Choosing N-representability conditions beyond P, Q and G: 6 electrons in 6 orbitals of triplet formyl cyanide

Triplet formyl cyanide (C₂HNO, SMILES O=CC#N, with its heavy atoms numbered from the left). It lies in the xy plane. Bond lengths in Å: O–C2 1.25; C2–H 1.10. We keep 6 electrons in 6 localized ROHF/6-31G orbitals of the triplet, and freeze the other 22. Filled in the mean field: 1 = σ(O–C2), 2 = σ(C2–H). Half filled: 3 = p(O), 4 = pz(O) − pz(C2) + pz(N). Empty: 5 = σ*(C2–H), 6 = σ*(O–C2).

H = Σ h_pq E_pq + ½ Σ (pq|rs)(E_pq E_rs − δ_qr E_ps), where E_pq = a_p†a_q + b_p†b_q, and a and b annihilate up and down electrons. Our bounds are for this finite model, defined by these rounded integrals, with h_pq = h_qp, (pq|rs) = (qp|rs) = (rs|pq) and all others zero. Repulsion integrals under 10 were replaced by their mean field. All energies are in millihartree.
h11 = −4099, h22 = −2991, h33 = −2965, h44 = −2459, h55 = −2059, h66 = −2547, h12 = −118, h13 = −33, h15 = −21, h16 = −97, h23 = −128, h25 = −333, h26 = 83, h35 = 75, h36 = −6, h56 = 74
(11|11) = 893, (11|22) = 422, (11|33) = 665, (11|44) = 466, (11|55) = 413, (11|66) = 751, (22|22) = 664, (22|33) = 332, (22|44) = 420, (22|55) = 626, (22|66) = 448, (33|33) = 766, (33|44) = 378, (33|55) = 320, (33|66) = 585, (44|44) = 445, (44|55) = 407, (44|66) = 472, (55|55) = 640, (55|66) = 441, (66|66) = 697
(12|12) = 17, (13|13) = 61, (14|14) = 18, (15|15) = 13, (16|16) = 178, (23|23) = 32, (24|24) = 31, (25|25) = 151, (26|26) = 25, (35|35) = 21, (36|36) = 30, (45|45) = 20, (46|46) = 32, (56|56) = 25
(11|15) = −12, (11|16) = 102, (11|23) = 64, (11|25) = 99, (11|26) = −37, (11|35) = −47, (22|12) = 19, (22|13) = 16, (22|15) = 22, (22|16) = −69, (22|23) = −63, (22|25) = 23, (22|35) = 26, (22|56) = −14, (33|16) = 167, (33|23) = 85, (33|25) = 35, (33|26) = −28, (33|35) = −70, (44|16) = −34, (44|25) = 89, (44|35) = −16, (55|12) = 12, (55|13) = 12, (55|15) = 17, (55|16) = −74, (55|23) = −62, (55|35) = 34, (66|15) = −10, (66|16) = 44, (66|23) = 39, (66|25) = 109, (66|26) = −22, (66|35) = −41
(12|13) = 20, (12|15) = 11, (12|16) = −12, (12|25) = 10, (12|26) = −13, (12|56) = −16, (13|36) = 37, (13|56) = −14, (14|46) = −11, (15|26) = −12, (15|56) = −16, (16|23) = 40, (16|25) = −38, (16|26) = −10, (16|35) = −26, (16|56) = −10, (23|25) = 18, (23|26) = −10, (23|35) = −21, (24|45) = 21, (24|46) = −13, (25|35) = −33, (25|56) = 13, (26|56) = 18

How cheaply can we bound the energy E of the lowest triplet to within 0.4? The variational 2-RDM (two-electron reduced density matrix) lower bound, or bootstrap, is a semidefinite program. Its unknowns are the one- and two-body moments (expectation values), and it minimizes ⟨H⟩ under conditions that the true state meets. The moments that it finds, the minimizer, need not be those of any state. They can be taken real, and averaged over spin rotations and the changes of orbitals' signs that leave H unchanged. For an open shell, averaging over rotations makes the program smaller but the bound weaker. We start with the sum rules ⟨N⟩ = 6, ⟨E_pq N⟩ = 6⟨E_pq⟩ and ⟨S²⟩ = 2, and with ⟨O†O⟩ ≥ 0 for every O that removes two electrons (the P condition), adds two (Q) or moves one (G). At each step we try further conditions, going on to larger ones, up to a limit, if none gains much. We shortlist them by their results, and from that list keep the cheapest that meets the target, or else the cheapest that gains at least nine tenths as much as the best.

For orbital 1, say, α1 = a1†a1, β1 = b1†b1, α1′ = 1 − α1, n1 = E11, m1 = 2 − n1, q1 = n1 − 1, S1 is its spin, and z1, s1 and d1 project on zero, single and double occupation. A configuration lists the number of electrons in each orbital. The upper bound comes from a trial state, here the lowest triplet eigenvector, at −12423.492. Its main configurations, with their weights rounded down, are 221100 98.2%, 201120 0.73%, 021102 0.37%, 211110 0.20%, 121101 0.12%, 112101 0.07%. Numbers are computed in floating point unless they are called proved. Proved bounds are rounded outwards. Unproved energies and gains can be off by 1 in their last digit, as we round them so that they add up. Working uses the printed numbers, an expectation value given without working uses the unrounded moments, and a 0 may be a small number rounded.

Step 1. P, Q and G give −12431.903, which leaves a gap of 8.411. We show a few of the moments, rounded, in units of 10⁻⁴. We mostly pick ones that differ a lot from the trial state's, or that a test below depends on.
moment | meaning | trial state | minimizer
q4 | excess electrons in orbital 4 | 0 | −91
s4 | orbital 4 singly occupied | 10000 | 9907
z1 | σ(O–C2) empty | 38 | 62
m1n6 | holes in σ(O–C2) times electrons in σ*(O–C2) | 182 | 282
S1·S4 | spin correlation of σ(O–C2) and orbital 4 | 3 | 35
S4·S5 | spin correlation of orbital 4 and σ*(C2–H) | 0 | 42
E61 | an electron from σ(O–C2) to σ*(O–C2) | −68 | −100
Against the trial state, the minimizer changes the terms of H that move no electrons by +10.15. Among the others, it saves most on moving an electron from σ(O–C2) to σ*(O–C2) (−4.41), then a pair from σ(O–C2) to σ*(O–C2) (−2.62), then a pair from σ(C2–H) to σ*(C2–H) (−2.60).

To find the numbered tests, we scan thousands of simple inequalities at the minimizer, and pick a few that it breaks, favouring short ones with a large estimated gain. For contrast, we sometimes add one that it meets.

(1) The spin of orbital 4 can couple to σ(O–C2) only while that holds one electron, and S1·S4 is −¾ in a singlet and ¼ in a triplet. So S1·S4 ≤ ¼ s1.
⟨¼ s1 − S1·S4⟩ = ¼(27) − 35 = −28.25, which is impossible. The trial state gives 4.2.

(2) An odd number of electrons in σ(O–C2), orbital 4 and σ*(O–C2) leaves a net spin. With Y = m1 + q4 − n6 and T = S1 − S4 + S6, Y + 2Tz is odd, so its square is at least 1, and averaging over rotations gives 3Y² + 4T² ≥ 3.
⟨Y²⟩ = ⟨1 + m1 + n6 + 2 z1 − s4 + 2 d6 + 2 m1q4 − 2 m1n6 − 2 q4n6⟩ = 10000 + 152 + 156 + 2(62) − 9907 + 2(70) + 2(−5) − 2(282) − 2(4) = 83
⟨T²⟩ = ⟨¾ s1 + ¾ s4 + ¾ s6 − 2 S1·S4 + 2 S1·S6 − 2 S4·S6⟩ = ¾(27) + ¾(9907) + ¾(17) − 2(35) + 2(−14) − 2(7) ≈ 7351
⟨3Y² + 4T² − 3⟩ = 3(83) + 4(7351) − 30000 = −347, which is impossible. The trial state gives 118. Mixing in 347/465 ≈ 75% of the trial state would repair it, so alone it can close at most that much of the gap.

(3) While orbital 4 holds one electron, the other orbitals have spin ½ or 3/2, to make 1 in all. Then S4·S = ½(S² + S4² − (S − S4)²) is 1 or −½. So S4·S ≤ s4.
⟨S4·S⟩ = ⟨¾ s4 + S1·S4 + S2·S4 + S3·S4 + S4·S5 + S4·S6⟩ = ¾(9907) + 35 + 25 + 2473 + 42 + 7 ≈ 10012
⟨s4 − S4·S⟩ = 9907 − 10012 = −105, which is impossible. The trial state gives 26.7. So alone it can close at most 105/131.7 ≈ 80% of the gap.

Erdahl's T1 condition is ⟨O†O + OO†⟩ ≥ 0 for any sum O of products of three annihilators. The three-body terms cancel. T2 is like T1, but for products of a creator followed by two annihilators. T2′ extends T2 by letting each of its two squares add its own single annihilators, on any of the same orbitals, to O. Braces limit O to some orbitals. Three sets in braces give the orbitals for each of O's three factors. Doublet or quartet limits O to that spin. We can ask that a few orbitals have a positive reduced density matrix, with only the electron numbers and spins that the other orbitals can complete. Its higher moments are new unknowns, shared with any other condition on those orbitals.
A condition's cost is its number of Lagrange multipliers: one for an equation or inequality, and r(r + 1)/2 for each spin block with r rows, which makes 2034 for P, Q and G. Its least eigenvalue is that of its matrix at the current minimizer, in the moments' units, with a row for each distinct product of operators. Its gain is the rise in the bound when we add it and solve again. A density matrix has a row for each allowed state. Higher moments are chosen to make the least eigenvalue as large as possible, even where kept conditions share them.
To search for good orbitals for a type of condition, we estimate the gains of many choices, solve with up to three of the most promising, and list the best. Other candidates may just take the orbitals of a numbered test. In all we solve with 18 conditions, and list 10.
condition | cost | least eigenvalue | gain
(1) alone | 1 | – | 0.193
(2) alone | 1 | – | 0.247
(3) alone | 1 | – | 0.402
density matrix of {1,4} | 15 | −14 | 0.194
density matrix of {1,4,6} | 103 | −3.7 | 0.303
T2′ on {2,6}†{4}{2,6} | 115 | −65 | 0.842
T2 on {4}†{1,2,5}{1,2,5,6} | 141 | −69 | 1.932
quartet T1 | 210 | −13 | 0.478
T1 on {2,4,5,6} | 220 | −74 | 1.320
T1 on {4}{1,2,4,5}{2,3,5,6} | 345 | −78 | 2.278
We keep T1 on {4}{1,2,4,5}{2,3,5,6}, and the gap falls to 6.133.

Step 2.
moment | meaning | trial state | minimizer
m1n6 | holes in σ(O–C2) times electrons in σ*(O–C2) | 182 | 262
S2·S3 | spin correlation of σ(C2–H) and p(O) | 0 | 18
S3·S5 | spin correlation of p(O) and σ*(C2–H) | 1 | 26
E61 | an electron from σ(O–C2) to σ*(O–C2) | −68 | −82
E31E63 | electrons from σ(O–C2) to p(O) and from p(O) to σ*(O–C2) | −405 | −753

(4) Let T = S1 + S3 + S6, the spin of σ(O–C2), p(O) and σ*(O–C2), and X = s3 − s1 − s6. If just 3 is singly occupied, X = 1 and a spin is left over, so T² ≥ ¾. Otherwise X ≤ 0. So T² ≥ ¾X.
⟨T² − ¾X⟩ = ⟨(3/2) s1 + (3/2) s6 + 2 S1·S3 + 2 S1·S6 + 2 S3·S6⟩ = (3/2)(26) + (3/2)(14) + 2(−3) + 2(−12) + 2(−5) = 20, so it holds. The trial state gives 57.

(5) This tests the amplitude for moving an electron from σ(O–C2) to σ*(O–C2) with the T1 operators u = a1b3a6, v = a1b1a3 and w = a3a6b6, writing (u,v) for ⟨u†v + vu†⟩.
(u,u) = ⟨α1β3α6 + α1′β3′α6′⟩ = ⟨¼ m1 + ¼ n6 − ¼ m1q3 − ¼ m1n6 + ¼ q3n6 − ⅓ S1·S3 + ⅓ S1·S6 − ⅓ S3·S6⟩ = ¼(139) + ¼(147) − ¼(11) − ¼(262) + ¼(9) − ⅓(−3) + ⅓(−12) − ⅓(−5) ≈ 4.2
(v,v) = ⟨α1β1α3 + α1′β1′α3′⟩ = ⟨½ − ½ m1 + ½ q3 + z1 − ½ m1q3⟩ = 5000 − ½(139) + ½(8) + 57 − ½(11) = 4986
(w,w) = ⟨α3α6β6 + α3′α6′β6′⟩ = ⟨½ − ½ q3 − ½ n6 + d6 + ½ q3n6⟩ = 5000 − ½(8) − ½(147) + 67 + ½(9) = 4994
(u,v) = ⟨a6†b3†b1a3⟩ = ⟨⅙ E61 + ⅙ E61q3 + ⅓ E31E63⟩ = ⅙(−82) + ⅙(−19) + ⅓(−753) ≈ −268
(u,w) = ⟨−a3†b6†b3a1⟩ = ⟨−⅙ E61 − ⅙ E61q3 − ⅓ E31E63⟩ = −⅙(−82) − ⅙(−19) − ⅓(−753) ≈ 268
(v,w) = ⟨a6†b6†b1a1⟩ = ⟨½ E61²⟩ = ½(−1332) = −666
For O = 20u + v − w, (O,O) = 400(4.2) + 4986 + 4994 + 40(−268) − 40(268) − 2(−666) = −8448, which is impossible. The trial state gives 3422. So alone it can close at most 8448/11870 ≈ 71% of the gap.

(6) W = S5·S6 − 3 S3·S5 vanishes unless σ*(C2–H) has an unpaired electron. If only orbital 6 has one too, W ≥ −¾, and if only 3 has, W ≥ −¾. If both have, W is −½ in the quartet and ½ ± ½√13 in the doublets. So, rounding down, W ≥ −(11/8) s5.
⟨(11/8) s5 + S5·S6 − 3 S3·S5⟩ = (11/8)(19) + (−6) − 3(26) ≈ −58, which is impossible. The trial state gives 40. So alone it can close at most 58/98 ≈ 59% of the gap.

The Brillouin conditions are ⟨[H, E_pq]⟩ = 0, which holds in any eigenstate.
We solve with 18 conditions, and list 12.
condition | cost | least eigenvalue | gain
(6) alone | 1 | – | 0.079
(4) alone | 1 | – | 0.000
(5) alone | 1 | – | 0.765
(5) with any coefficients | 6 | −21 | 0.877
Brillouin conditions | 15 | – | 0.001
density matrix of {1,3,6} | 103 | −3.4 | 1.669
density matrix of {3,5,6} | 103 | −3.4 | 0.236
T2′ on {1,6}†{3}{1,6} | 115 | −45 | 1.419
T2 on {4}†{1,2,5}{1,2,5,6} | 141 | −1.3 | 0.017
quartet T1 | 210 | −8.2 | 0.134
T1 on {1,2,3,6} | 220 | −34 | 1.571
T1 on {1,3}{3,5,6}{1,2,5,6} | 480 | −37 | 2.794
The last addition has cut the gain of T2 on {4}†{1,2,5}{1,2,5,6} from 1.932 to 0.017. We keep T1 on {1,3}{3,5,6}{1,2,5,6}, and the gap falls to 3.339.

Step 3.
moment | meaning | trial state | minimizer
n6 | electrons in σ*(O–C2) | 112 | 145
m1n6 | holes in σ(O–C2) times electrons in σ*(O–C2) | 182 | 219
m2n6 | holes in σ(C2–H) times electrons in σ*(O–C2) | 25 | 88
E61 | an electron from σ(O–C2) to σ*(O–C2) | −68 | −71
E31q4 | an electron from σ(O–C2) to p(O), times excess electrons in orbital 4 | 0 | 11

(7) X = n6 − m1, the electrons in σ(O–C2) and σ*(O–C2) less 2, takes integer values, so X² ≥ X.
⟨X⟩ = ⟨n6 − m1⟩ = 145 − 118 = 27
⟨X²⟩ = ⟨m1 + n6 + 2 z1 + 2 d6 − 2 m1n6⟩ = 118 + 145 + 2(41) + 2(54) − 2(219) = 15
⟨½X(X − 1)⟩ = ½(15) − ½(27) = −6, which is impossible. The trial state gives 1.6.

(8) This tests the amplitude for moving an electron from σ(O–C2) to p(O) with the T1 operators u = a1a4b4 and v = a3a4b4.
(u,u) = ⟨α1α4β4 + α1′α4′β4′⟩ = ⟨½ + ½ q4 − ½ s4 − ½ m1q4⟩ = 5000 + ½(−11) − ½(9988) − ½(5) = −2, which is already impossible
(v,v) = ⟨α3α4β4 + α3′α4′β4′⟩ = ⟨½ − ½ s4 + ½ q3q4⟩ = 5000 − ½(9988) + ½(−10) = 1
(u,v) = ⟨−a3†a1 + a3†a1α4 + a3†a1β4⟩ = ⟨½ E31q4⟩ = ½(11) = 5.5
For O = u − v, (O,O) = −2 + 1 − 2(5.5) = −12, which is impossible. The trial state gives 0.

We solve with 18 conditions, and list 11.
condition | cost | least eigenvalue | gain
(7) for every choice of orbitals | 15 | – | 0.089
Brillouin conditions | 15 | – | 0.003
density matrix of {1,6} | 15 | −0.80 | 0.089
T1 on {1,3,4} | 37 | −8.8 | 0.039
quartet T1 on {1,2,3,5,6} | 55 | −0.57 | 0.006
(8) for every choice of orbitals | 60 | – | 0.027
density matrix of {2,3,5} | 103 | −1.1 | 0.386
density matrix of {1,3,6} | 103 | −0.39 | 0.198
T2′ on {2,3,5}†{5}{3,5} | 126 | −5.1 | 0.050
T1 on {1,2,5,6} | 220 | −9.3 | 0.490
T1 on {2,5}{1,2,5,6}{2,3,5,6} | 451 | −14 | 0.914
We keep T1 on {2,5}{1,2,5,6}{2,3,5,6}, and the gap falls to 2.425.

Step 4.
moment | meaning | trial state | minimizer
n6 | electrons in σ*(O–C2) | 112 | 138
q4 | excess electrons in orbital 4 | 0 | −7
m1n6 | holes in σ(O–C2) times electrons in σ*(O–C2) | 182 | 212
m2n6 | holes in σ(C2–H) times electrons in σ*(O–C2) | 25 | 77
E61 | an electron from σ(O–C2) to σ*(O–C2) | −68 | −71
Against the trial state, the minimizer changes the terms of H that move no electrons by +3.09. Among the others, it saves most on moving an electron from σ(O–C2) to σ*(O–C2) (−1.54), then two electrons from σ(O–C2) and σ(C2–H) to p(O) and σ*(O–C2) (−0.61), then a pair from σ(O–C2) to σ*(O–C2) (−0.59).

(9) X = n6 − m1 − q4 takes integer values, so X² ≥ X.
⟨X⟩ = ⟨n6 − m1 − q4⟩ = 33
⟨X²⟩ = ⟨1 + m1 + n6 + 2 z1 − s4 + 2 d6 + 2 m1q4 − 2 m1n6 − 2 q4n6⟩ = 18
⟨½X(X − 1)⟩ = ½(18) − ½(33) = −7.5, which is impossible. The trial state gives 1.6.

(10) This tests the amplitude for moving an electron from σ(O–C2) to σ(C2–H) with the T1 operators u = a1a4b4, v = a2a4b4, w = a1a2b6 and x = a1b2a6.
(u,u) = ⟨α1α4β4 + α1′α4′β4′⟩ = ⟨½ + ½ q4 − ½ s4 − ½ m1q4⟩ = 5000 + ½(−7) − ½(9990) − ½(−3) = 3
(v,v) = ⟨α2α4β4 + α2′α4′β4′⟩ = ⟨½ + ½ q4 − ½ s4 − ½ m2q4⟩ = 5000 + ½(−7) − ½(9990) − ½(1) = 1
(w,w) = ⟨α1α2β6 + α1′α2′β6′⟩ = ⟨½ n6 + ¼ m1m2 − ¼ m1n6 − ¼ m2n6 + ⅓ S1·S2 − ⅓ S1·S6 − ⅓ S2·S6⟩ = ½(138) + ¼(49) − ¼(212) − ¼(77) + ⅓(−2) − ⅓(−9) − ⅓(3) ≈ 10.3
(x,x) = ⟨α1β2α6 + α1′β2′α6′⟩ = ⟨½ n6 + ¼ m1m2 − ¼ m1n6 − ¼ m2n6 − ⅓ S1·S2 + ⅓ S1·S6 − ⅓ S2·S6⟩ = ½(138) + ¼(49) − ¼(212) − ¼(77) − ⅓(−2) + ⅓(−9) − ⅓(3) ≈ 5.7
(u,v) = ⟨−a2†a1 + a2†a1α4 + a2†a1β4⟩ = ⟨½ E21q4⟩ = ½(7) = 3.5
(u,w) = ⟨a2†b6†b4a4⟩ = ⟨½ E24E64⟩ = ½(8) = 4
(u,x) = ⟨−a6†b2†b4a4⟩ = ⟨−½ E24E64⟩ = −½(8) = −4
(v,w) = ⟨−a1†b6†b4a4⟩ = ⟨−½ E14E64⟩ = −½(2) = −1
(v,x) = 0
(w,x) = ⟨−a2†b6†b2a6⟩ = ⟨⅔ S2·S6⟩ = ⅔(3) = 2
For O = 3u − 3v − w + x, (O,O) = 9(3) + 9(1) + 10.3 + 5.7 − 18(3.5) − 6(4) + 6(−4) + 6(−1) − 6(0) − 2(2) = −69, which is impossible. The trial state gives 12.2.

We solve with 26 conditions, and list 12. From a long list like this one we also drop some at random, but never the best of all.
condition | cost | least eigenvalue | gain
(9) for every choice of orbitals | 60 | – | 0.043
T1 on {4}{2,3,5}{2,3,4,5} | 84 | −2.7 | 0.038
T1 on {1,2}{2,4}{4,6} | 88 | −4.0 | 0.013
density matrix of {1,2,6} | 103 | −0.36 | 0.224
density matrix of {1,4,6} | 103 | −0.27 | 0.088
T2′ on {1,6}†{3}{1,6} | 115 | −2.5 | 0.051
quartet T1 | 210 | −0.15 | 0.001
T2′ on {1,3,6} | 606 | −2.6 | 0.090
density matrix of {1,2,3,6} | 813 | −0.19 | 0.641
T1 on {1,2,3,5,6} | 875 | −6.2 | 0.528
T2′ on {2,3,4,5,6}†{4}{2,3,4,5} | 1155 | −8.3 | 0.141
all of T1 | 2695 | −8.2 | 0.704
We keep the density matrix of {1,2,3,6}, and the gap falls to 1.784.

Step 5.
moment | meaning | trial state | minimizer
q3 | excess electrons in p(O) | 5 | 15
m1m2 | holes in σ(O–C2) times holes in σ(C2–H) | 16 | 42
m2n6 | holes in σ(C2–H) times electrons in σ*(O–C2) | 25 | 51
E61 | an electron from σ(O–C2) to σ*(O–C2) | −68 | −70
E61E53 | electrons from σ(O–C2) to σ*(O–C2) and from p(O) to σ*(C2–H) | 194 | 327

We solve with 8 conditions, and list 6.
condition | cost | least eigenvalue | gain
quartet T1 | 210 | 1.2 | 0.000
density matrix of {1,2,5,6} | 813 | −0.16 | 0.520
all of T1 | 2695 | −7.8 | 0.491
T2 on {2,3,4,5,6}†{2,3,4}{3,4,5} | 2950 | −7.8 | 0.161
quartet T2 | 4095 | −1.1 | 0.011
T2 on {2,3,4,5,6}†{3,4,5}{2,3,4,5,6} | 6600 | −12 | 0.366
We keep the density matrix of {1,2,5,6}, and the gap falls to 1.264.

Step 6.
moment | meaning | trial state | minimizer
q3 | excess electrons in p(O) | 5 | 15
s4 | orbital 4 singly occupied | 10000 | 9987
q4n5 | excess electrons in orbital 4 times electrons in σ*(C2–H) | 0 | −10
E61 | an electron from σ(O–C2) to σ*(O–C2) | −68 | −72
E42² | a pair from σ(C2–H) to orbital 4 | 0 | −10

(11) This tests the amplitude for moving a pair from σ(C2–H) to orbital 4 with the T1 operators u = a4b4a5, v = a2b2a5, w = a3a4b4 and x = b2a5a6.
(u,u) = ⟨α4β4α5 + α4′β4′α5′⟩ = ⟨½ − ½ q4 − ½ s4 + ½ q4n5⟩ = 5000 − ½(−8) − ½(9987) + ½(−10) = 5.5
(v,v) = ⟨α2β2α5 + α2′β2′α5′⟩ = ⟨½ n5 + z2 − ½ m2n5⟩ = ½(198) + 84 − ½(356) = 5
(w,w) = ⟨α3α4β4 + α3′α4′β4′⟩ = ⟨½ − ½ s4 + ½ q3q4⟩ = 5000 − ½(9987) + ½(−10) = 1.5
(x,x) = ⟨β2α5α6 + β2′α5′α6′⟩ = ⟨½ m2 − ¼ m2n5 − ¼ m2n6 + ¼ n5n6 − ⅓ S2·S5 − ⅓ S2·S6 + ⅓ S5·S6⟩ = ½(210) − ¼(356) − ¼(39) + ¼(22) − ⅓(1) − ⅓(1) + ⅓(−3) ≈ 10.1
(u,v) = ⟨a4†b4†b2a2⟩ = ⟨½ E42²⟩ = ½(−10) = −5
(u,w) = ⟨−a5†a3 + a5†a3α4 + a5†a3β4⟩ = ⟨½ E53q4⟩ = ½(−6) = −3
(u,x) = ⟨a6†b2†b4a4⟩ = ⟨½ E24E64⟩ = ½(12) = 6
(v,w) = 0
(v,x) = ⟨−a6†a2β2′ + a6†a2α5⟩ = ⟨−½ E62m2 + ⅙ E62n5 − ⅙ E52E65⟩ = −½(1) + ⅙(0) − ⅙(−3) = 0
(w,x) = 0
For O = 3u + 2v + 2w − x, (O,O) = 9(5.5) + 4(5) + 4(1.5) + 10.1 + 12(−5) + 12(−3) − 6(6) + 8(0) − 4(0) − 4(0) ≈ −46, which is impossible. The trial state gives 30.

We solve with 5 conditions, and list 4.
condition | cost | least eigenvalue | gain
(11) with any coefficients | 10 | −2.7 | 0.015
quartet T1 | 210 | 0.38 | 0.000
all of T1 | 2695 | −7.5 | 0.304
T2 on {1,2,3,4,5,6}†{4,5}{2,3,4,5,6} | 5559 | −11 | 0.207
We keep all of T1, and the gap falls to 0.960.

Step 7.
moment | meaning | trial state | minimizer
q3 | excess electrons in p(O) | 5 | 16
q4 | excess electrons in orbital 4 | 0 | −8
s4 | orbital 4 singly occupied | 10000 | 9992
E61 | an electron from σ(O–C2) to σ*(O–C2) | −68 | −71
E61E53 | electrons from σ(O–C2) to σ*(O–C2) and from p(O) to σ*(C2–H) | 194 | 270
Against the trial state, the minimizer changes the terms of H that move no electrons by +1.52. Among the others, it saves most on moving an electron from σ(O–C2) to σ*(O–C2) (−0.59), then two electrons from σ(O–C2) and p(O) to σ*(C2–H) and σ*(O–C2) (−0.40), then two electrons from σ(O–C2) and σ(C2–H) to p(O) and σ*(O–C2) (−0.36).

condition | cost | least eigenvalue | gain
quartet T1 | 210 | 1.1 | 0.000
all of T2 | 27531 | −12 | 0.531
We keep all of T2, and the gap falls to 0.429.

We stop here, as the conditions have grown too costly.

These seven additions cost 33128, and fall short of the target. Leaving out each addition in turn would lose 0.000, 0.000, 0.000, 0.170, 0.187, 0.019 and 0.531. For comparison, P, Q and G would leave 1.721 with all of T1 at a cost of 2695, or 0.181 with all of T2′ at a cost of 30201.

For the member of the multiplet with Sz = S, which S₊ annihilates, instead of the average over rotations, P, Q and G alone would cost 5772 and leave an energy gap of 1.523.

For the conditions that we kept, the Lagrange multipliers write H as a constant plus terms with nonnegative expectation values (a sum-of-squares certificate, too long to print). Rounding them and the trial state, checking in exact arithmetic and rounding the result outwards proves −12423.921 ≤ E ≤ −12423.491.
Evaluating the certificate in the trial state shows where the remaining gap is, rounded so as to add up: 0.009 in P, 0.007 in Q, 0.111 in G, 0.044 in the density matrix of {1,2,3,6}, 0.024 in the density matrix of {1,2,5,6}, 0.037 in all of T1 and 0.197 in all of T2. The other conditions have under 0.001 each.